Stretching zero-point energy of bromoacetylene

Consider the 3 bonds of bromoacetylene (SMILES C#CBr), leaving out all other motion: 1 is C–Br (1.795 Å, a = 1.65 Å⁻¹); 2 is C–C (1.199 Å, a = 1.92 Å⁻¹); 3 is C–H (1.062 Å, a = 1.88 Å⁻¹). With Δrᵢ a bond's extension and aᵢ its Morse parameter, let xᵢ = aᵢΔrᵢ ∈ ℝ, pᵢ = −i∂/∂xᵢ and yᵢ = 1 − exp(−xᵢ). Wilson's kinetic matrix and B3LYP/def2-TZVPP force constants, rounded and without couplings under 0.4%, give symmetric matrices g and f. In cm⁻¹, H = p·gp + y·fy, with

p·gp = 4.41p₁² + 10.4p₂² + 64.1p₃² − 8.9p₁p₂ − 10p₂p₃,
y·fy = 40000y₁² + 116000y₂² + 45900y₃² + 4600y₁y₂ − 1400y₂y₃.

Bound its lowest eigenvalue E. All claims are about this model, not about experiment.

Bounds, including any figure marked "at least", are rounded outwards (lower ones down, upper ones up); within lower bounds, ε and d·η/2 are rounded up, and the bonds' energies down, while the full N is shrunk slightly. The percentages below come from the printed numbers.

Uncoupled, each bond would be a Morse oscillator with energy √(gᵢᵢfᵢᵢ) − gᵢᵢ/4, in all 418.897 + 1095.762 + 1699.256 = 3213.915. Since |2gᵢⱼpᵢpⱼ| ≤ ε(gᵢᵢpᵢ² + gⱼⱼpⱼ²) for ε = |gᵢⱼ|/√(gᵢᵢgⱼⱼ), and likewise for f, paying for the cross terms leaves the shares (0.342, 0.148, 0.806) of the gᵢᵢ and (0.966, 0.956, 0.99) of the fᵢᵢ. So E ≥ 241.03 + 412.76 + 1519.3 = 2173.09, and with one quantum in bond 1 the next level is at least 2652.88.

Completing a square with any vector field F(x) gives p·gp ≥ div F − F·g⁻¹F. Take F = N(y − η) for a matrix N with diagonal d, so that div F = Σdᵢ(1 − yᵢ), and put η = f⁻¹d/2. What remains is a quadratic form, and

E ≥ tr N − d·η/2 whenever f − Nᵀg⁻¹N ⪰ 0.

For N = diag(162.6, 609.7, 1532.1) that matrix has the pivots 29100, 40100, 2.67, and E ≥ 2304.4 − 13.79. The choice N = √(gf) makes the matrix vanish. Its trace is half the sum of the harmonic frequencies 606.5, 2183.5, 3480.0, which before their rounding is at least 3135.02. It has d = (356.23, 1068.25, 1710.55) and η = (0.00419, 0.00463, 0.0187), whose unrounded values give d·η/2 ≤ 19.22. A rounded version that passes the test exactly is N = [356.22, −357.38, −13.32; −109.22, 1068.24, −85.73; −17.57, −227.13, 1710.54], which gives 3115.78.

From above, take the product of exp(−bᵢ(1 − mᵢ)xᵢ + bᵢyᵢ), with b = (95.24, 105.6, 26.76) and means ⟨y⟩ = m = (0.00498, 0.00475, 0.0188). Its energy is 1597.00 (kinetic) + 1597.08 (variances) + 19.82 (m·fm). Ritz's method multiplies it by polynomials in y. Each distance below is to the best opposite bound, 3115.80 or 3115.99, relative to the anharmonic correction 19.22.

method | bound | distance | time
N diagonal | ≥ 2290.61 | 4290% | 20 ms
N on bonds that meet (7 entries) | ≥ 3108.2 | 41% | 20 ms
N full (9 entries) | ≥ 3115.80 | 0.99% | 3 ms
degree 0 (1 function) | ≤ 3214.0 | 511% | 20 ms
degree 2 (10 functions) | ≤ 3124.6 | 46% | 20 ms
degree 4 (35 functions) | ≤ 3116.9 | 5.7% | 20 ms
degree 6 (84 functions) | ≤ 3116.10 | 1.6% | 20 ms
degree 8 (165 functions) | ≤ 3116.00 | 1.0% | 30 ms
degree 12 (455 functions) | ≤ 3115.99 | 0.99% | 40 ms

Temple's inequality cannot start, since 2652.88 is 463 below the trial energy. So 3115.80 ≤ E ≤ 3115.99 for bromoacetylene, and the uncoupled value is too high by at least 97.

Forcing some entries of N to zero, and maximizing its trace again, shows what the 3 kinds of pair with the largest |NᵢⱼNⱼᵢ| are worth; the loss is the fall in the lower bound. Couplings are relative to the geometric mean of the diagonal, and the correlation of the y's is the Ritz state's.

pairs | bonds | in g | in f | correlation | loss
(1,2) | C–Br, C–C | −0.657 | 0.034 | −0.355 | 490
(2,3) | C–C, C–H | −0.194 | −0.010 | −0.093 | 240
(1,3) | C–Br, C–H | 0 | 0 | −0.019 | 7.5

For other masses, recalculate the full N, and the Ritz value at degree 12 with b and m adapted to the new g. A deuteron on bond 3 makes g₃₃ = 34.56 and 2656.84 ≤ E ≤ 2657.06.

Gaps and ratios use the printed bounds unless stated. Intermediate decimals and uncertified values are each rounded from full precision. The final lower bound is that of the full N, kept to eight decimals. The rounded N that is printed proves less.